Extinction rate of a population with one-way infection, drift and coalescence

Each site of an infinite chain is empty (0) or holds a particle (1). Strings of adjacent sites change as follows:
1 → 0 at rate 1
10 → 11 at rate 1.5
01 → 10 at rate 2
11 → 10 and 11 → 01 at rate 2 each
Bound the gap α above the empty state: the supremum of the rates at which the mean particle number decays exponentially from every finite start.

Bounds are rounded outwards (lower ones down, upper ones up). The percentage width comes from the printed bounds.

Let [w] count the occurrences of a pattern w, with * for any site, and let a prime denote the expected rate of change. Empty sites can be eliminated, as in [10] = [1] − [11]. Then
[1]′ = 0.5[1] − 5.5[11]
[11]′ = 1.5[1] − 9.5[11] + 3.5[1*1] − 5.5[111]
[1*1]′ = 3.5[11] − 6[1*1] − 5.5[111] + 3.5[1**1] − 4[1*11] − 1.5[11*1]
[111]′ = 1.5[11] + 1.5[1*1] − 16[111] + 1.5[1*11] + 2[11*1] − 5.5[1111]

Lower bounds. These equations need not close. It is enough to find a combination F, at least a multiple of the particle number, with F′ ≤ −γF in every finite configuration; then α ≥ γ.
- F = [1] has F′ = 0.5[1] − 5.5[11]. On the configurations 1, 11, 101, 111, 1001, 1011, 1101, 1111, −F′/F is −0.50, 2.25, −0.50, 3.17, −0.50, 1.33, 1.33, 3.63. In general −F′ + 0.5F = 5.5[11] ≥ 0, which does not show decay.
- F = 50[1] − 24[11] = 26[1] + 24[01] has F′ = −11[1] − 47[11] − 84[1*1] + 132[111]. On the configurations 1, 11, 101, 111, 1001, 1011, 1101, 1111, −F′/F is 0.22, 0.91, 1.06, 0.77, 0.22, 1.30, 1.30, 0.70. In general −F′ − 0.22F = 4.28[11] + 48[011] + 84[101] ≥ 0, so α ≥ 0.22.
- F = 100[1] − 65[11] − 23[1*1] + 27[111] = 39[1] + 34[01] + 23[001] + 4[010] has F′ = −47.5[1] + 27.5[11] − 49[1*1] + 52[111] − 80.5[1**1] + 132.5[1*11] + 88.5[11*1] − 148.5[1111]. On the configurations 1, 11, 101, 111, 1001, 1011, 1101, 1111, −F′/F is 0.48, 0.50, 0.81, 0.49, 0.88, 0.53, 0.74, 0.51. In general −F′ − 0.47F = 0.5[1] + 0.515[11] + 0.19[0011] + 8[0101] + 2.345[0110] + 80.5[1001] + 51.81[1010] + 5.655[1111] ≥ 0, so α ≥ 0.47.

Upper bounds. Ending the process once its particles span more than 3 sites only speeds the decay. The shapes 1, 11, 101, 111 then have the generator G = [[−2.5,1.5,0,0], [6,−9.5,2,1.5], [2,2,−9,1.5], [0,6,5,−14.5]]. The vector f = (26, 25, 16, 17) has −Gf = (27.5, 24, 16.5, 16.5) ≤ 1.06f, so α ≤ 1.06. Widths 2, 4, 6, 9, 12 with f optimized give 1.40, 0.865, 0.700, 0.613, 0.586 (the last in 4 s).

An F with F′ ≥ −γF likewise gives α ≤ γ. Linear programs over the patterns up to each length, verified in integers, give:
length | α ≥ | α ≤ | seconds
1 | fails (≈ −0.50) | 5.00 | 0.2
2 | 0.232 | 2.00 | 0.2
3 | 0.479 | 1.17 | 0.2
4 | 0.541 | 0.871 | 0.2
5 | 0.561 | 0.743 | 0.3
6 | 0.568 | 0.677 | 0.5
8 | 0.571 | 0.616 | 5

So 0.571 ≤ α ≤ 0.586, a width of 2.6% of the upper bound. Of the lengths tried, 2 is the first to prove exponential extinction.